Consistent marginals for the spin-½ XYZ J₁–J₃ chain

Each site n ∈ ℤ has a spin Sₙ of length ½ (ħ = 1), and

H = Σₙ [−SˣₙSˣₙ₊₁ − 0.25 SʸₙSʸₙ₊₁ − 0.4 SᶻₙSᶻₙ₊₁ + SˣₙSˣₙ₊₃ + 0.25 SʸₙSʸₙ₊₃ + 0.4 SᶻₙSᶻₙ₊₃].

Bound the ground-state energy per site, e, by requiring a cluster's density matrix to look translation invariant.

Gaps and percentages come from the printed, rounded numbers, unless stated otherwise.

On S₁…S₄, sharing each term equally among its copies gives

K = −(1/3) (Sˣ₁Sˣ₂ + Sˣ₂Sˣ₃ + Sˣ₃Sˣ₄) − (1/12) (Sʸ₁Sʸ₂ + Sʸ₂Sʸ₃ + Sʸ₃Sʸ₄) − (2/15) (Sᶻ₁Sᶻ₂ + Sᶻ₂Sᶻ₃ + Sᶻ₃Sᶻ₄) + Sˣ₁Sˣ₄ + (1/4) Sʸ₁Sʸ₄ + (2/5) Sᶻ₁Sᶻ₄,

whose translates add up to H. The sectors of K begin at −0.489 for even parity of the number of steps down from all spins up and −(5 + √3161)/120 ≈ −0.5102 for odd. So e ≥ −0.5102 (bounds are verified and rounded outwards). Averaged over translations, the true state has the same reduced density matrix (marginal) on S₁S₂S₃ and S₂S₃S₄, and minimizing ⟨K⟩ under that condition raises the bound to −0.4674. To see what matters, each row below requires one more operator to have the same mean on all its copies in the cluster. Each was picked for its gain and simplicity, from up to 13 tried at that step.

operator | copies' means in the previous optimal density matrix | e ≥ | part of the full gain so far | lost if only this row is dropped (from unrounded values)
SˣₙSˣₙ₊₁ | 0.00, 0.25, 0.00 | −0.4837 | 62% | 68%
SᶻₙSᶻₙ₊₁ | 0.00, 0.23, 0.00 | −0.4749 | 82% | 29%
SʸₙSʸₙ₊₁ | 0.01, 0.11, 0.01 | −0.4674 | 100% | 18%

The multipliers of these conditions add terms that cancel between translates. Rounded, they give the certificate

K′ = −0.41 Sˣ₁Sˣ₂ − 0.18 Sˣ₂Sˣ₃ − 0.41 Sˣ₃Sˣ₄ − 0.125 Sʸ₁Sʸ₂ − 0.125 Sʸ₃Sʸ₄ − 0.19 Sᶻ₁Sᶻ₂ − 0.02 Sᶻ₂Sᶻ₃ − 0.19 Sᶻ₃Sᶻ₄ + Sˣ₁Sˣ₄ + 0.25 Sʸ₁Sʸ₄ + 0.4 Sᶻ₁Sᶻ₄.

The sectors of K′ begin at −0.46885 for even parity and −0.46973 for odd. So e ≥ −0.4698. The last row's −0.4674 uses the multipliers before rounding, in a separate certificate.

Matrix-product states of bond dimension χ give e ≤ −0.344 (χ = 2), −0.355 (χ = 4), −0.356 (χ = 8) and −0.357 (χ = 16 to 32). The best product state found has −0.3333, so the correlation energy is about 0.0237. The table's three lower bounds impose no condition, equal means for the terms of H, and equal marginals. The gap from the third to −0.357 is given relative to the correlation energy.

cluster | states | no condition | terms of H | marginals | gap | time
S₁…S₄ | 16 | −0.5102 | −0.4674 | −0.4674 | 466% | 0.3 s
S₁…S₅ | 32 | −0.4698 | −0.466 | −0.466 | 460% | 0.04 s
S₁…S₆ | 64 | −0.479 | −0.466 | −0.466 | 460% | 0.06 s
S₁…S₇ | 128 | −0.420 | −0.381 | −0.375 | 76% | 0.4 s

Hence −0.375 ≤ e ≤ −0.357. The lower bound comes from the marginals on S₁…S₇, by a separate certificate that is not printed. On S₁…S₇, operators outside H close 25% of the gap left at −0.381.

uncertified mean | optimum on 4 spins | on 7 | trial state
SˣₙSˣₙ₊₁ | 0.069 | 0.082 | 0.080
SʸₙSʸₙ₊₁ | 0.010 | 0.003 | 0.003
SᶻₙSᶻₙ₊₁ | 0.025 | 0.023 | 0.017
SˣₙSˣₙ₊₃ | −0.246 | −0.218 | −0.230
SʸₙSʸₙ₊₃ | −0.214 | −0.094 | −0.059
SᶻₙSᶻₙ₊₃ | −0.217 | −0.101 | −0.062

The optimum has entropy 1.91 bits on S₁…S₄ but 2.74 on S₁S₂S₃, a drop that no translation-invariant state can have. On S₁…S₇ the drop is 0.19 bits.

With coefficient g on O = SᶻₙSᶻₙ₊₃, equal marginals within S₁…S₆ and freshly optimized trial states with χ ≤ 16 give:

g | e ≥ | e ≤ | product state | gap | ⟨O⟩ at the optimum | in the trial state
0.2 | −0.423 | −0.346 | −0.333 | 592% | −0.209 | −0.043
0.4 | −0.466 | −0.357 | −0.3333 | 460% | −0.218 | −0.062
0.6 | −0.510 | −0.371 | −0.333 | 366% | −0.225 | −0.080
0.8 | −0.556 | −0.389 | −0.333 | 298% | −0.230 | −0.099
1.2 | −0.649 | −0.438 | −0.368 | 301% | −0.236 | −0.150